Casimir bounds for Fe₁₁ as an 11-site fragment of the square lattice

All 11 sites are Fe³⁺ (s = 5/2). H = Σ J Sᵢ·Sⱼ over 14 bonds (model values, cm⁻¹):
J = 10 on 1–3, 2–3, 3–4, 3–6, 4–5, 4–7, 5–8, 6–7, 6–9, 7–8, 7–10, 8–11, 9–10, 10–11
Bound E₀, the lowest of its 3.6×10⁸ energies, by splitting H into solvable pieces.

Bounds, including those in the coupled state's steps, are rounded outwards (lower ones down, upper ones up). Gaps, the slack and its shares come from the printed numbers.

If H is a sum of pieces, E₀ is at least the sum of their lowest eigenvalues. S(A) sums the spins on the sites A, so S(A)² = Σ s(s+1) + 2Σ Sᵢ·Sⱼ. Two such spins of sizes a and b, coupled to c (written a ⊗ b → c), have S(A)·S(B) = [c(c+1) − a(a+1) − b(b+1)]/2. Images are under the 4 symmetries generated by (4 6)(5 9)(8 10) and (1 2).

Minimizing each bond, E₀ ≥ −14×10×(5/2)×(5/2 + 1) = −1225. That would need S₃·S(1,2,4,6) = −4×8.75 = −35, below its minimum −27.5.

A star is a site with some of its neighbours. A linear program shares the couplings among stars:
  10 S₃·S(1,2,4,6) ≥ −10×(5/2)×(10 + 1) = −275
  10 S₈·S(5,7,11) ≥ −10×(5/2)×(15/2 + 1) = −212.5; likewise S₁₀·S(7,9,11)
  10 S₄·S(5,7) ≥ −10×(5/2)×(5 + 1) = −150; likewise S₆·S(7,9)
So E₀ ≥ −275 − 2×212.5 − 2×150 = −1000. Bicliques such as S(3,7)·S(4,6) gain nothing.

Any state's mean energy bounds E₀ from above. A collinear state with 3, 5, 7, 9, 11 down satisfies every bond and gives −14×62.5 = −875. In a coupled state Sᵢ acts as gᵢS(A) (projection theorem), with g = 1 at first. Joining A to B adds the energy K times the product S(A)·S(B), where K = Σ J gᵢgⱼ over the bonds between them:
  Align S(1,2,4,6) to 10: g = 1/4.
  Align S(7,9,11) to 15/2: g = 1/3.
  S(1,2,4,6) with S₃, 10 ⊗ 5/2 → 15/2: product (63.75 − 110 − 8.75)/2 = −27.5, K = 4×10×(1/4) = 10, energy −275; g scales by (110 − 27.5)/63.75 = 22/17 and −5/17.
  S(1,2,3,4,6) with S₈, 15/2 ⊗ 5/2 → 10: product (110 − 63.75 − 8.75)/2 = 18.75, K = 0, energy 0; g scales by (63.75 + 18.75)/110 = 3/4 and 1/4.
  S(1,2,3,4,6,8) with S₅, 10 ⊗ 5/2 → 15/2: product (63.75 − 110 − 8.75)/2 = −27.5, K = 10×(33/136) + 10×(1/4) = 335/68, energy < −135.477; g scales by (110 − 27.5)/63.75 = 22/17 and −5/17.
  S(1…6,8) with S₁₀, 15/2 ⊗ 5/2 → 10: product (110 − 63.75 − 8.75)/2 = 18.75, K = 0, energy 0; g scales by (63.75 + 18.75)/110 = 3/4 and 1/4.
  S(1…6,8,10) with S(7,9,11), 10 ⊗ 15/2 → 5/2: product (8.75 − 110 − 63.75)/2 = −82.5, K = 3×10×(1089/4624)×(1/3) + 2×10×(33/136)×(1/3) + 3×10×(1/4)×(1/3) > 6.47275, energy < −534.001.
So E₀ ≤ −275 − 135.477 − 534.001 < −944.47, with S = 5/2.

method | certified E₀ | relative gap to −966.45
14 bonds | ≥ −1225.00 | 27%
+ 41 stars | ≥ −1000.00 | 3.5%
+ 4 bicliques | ≥ −1000.00 | 3.5%
+ mixtures of S(A)², S(B)², S(A)·S(B) on pairs, ≤ 6 connected sites, stars or bicliques (0.4 s) | ≥ −1000.00 | 3.5%
SDP, ⟨O†O⟩ ≥ 0 for O linear in the spins (28 moments, <0.1 s) | ≥ −1225.01 | 27%
SDP, O quadratic (632 moments, 0.6 s) | ≥ −967.65 | 0.12%
collinear | ≤ −875.00 | 9.5%
coupled | ≤ −944.47 | 2.3%
matrix-product state (80 multiplets kept, S = 5/2, 3 s) | ≤ −966.45 | 0

Uncertified ⟨Sᵢ·Sⱼ⟩, averaged over images, in the matrix-product state (coupled state in brackets): −7.00 (−6.88) on 1–3, −6.51 (−6.88) on 3–4, −7.21 (−6.57) on 4–5, −6.75 (−6.48) on 4–7, −7.06 (−6.88) on 5–8, −6.68 (−6.77) on 7–8, −7.11 (−6.77) on 8–11. The last split's slack, −966.45 + 1000 = 33.55, divides among its pieces by how far their means in that state (from unrounded correlations) exceed their minima:
piece | mean | minimum | share with images
10 S₄·S(5,7) | −139.6 | −150 | 62%
10 S₈·S(5,7,11) | −208.53 | −212.5 | 24%
10 S₃·S(1,2,4,6) | −270.2 | −275 | 14%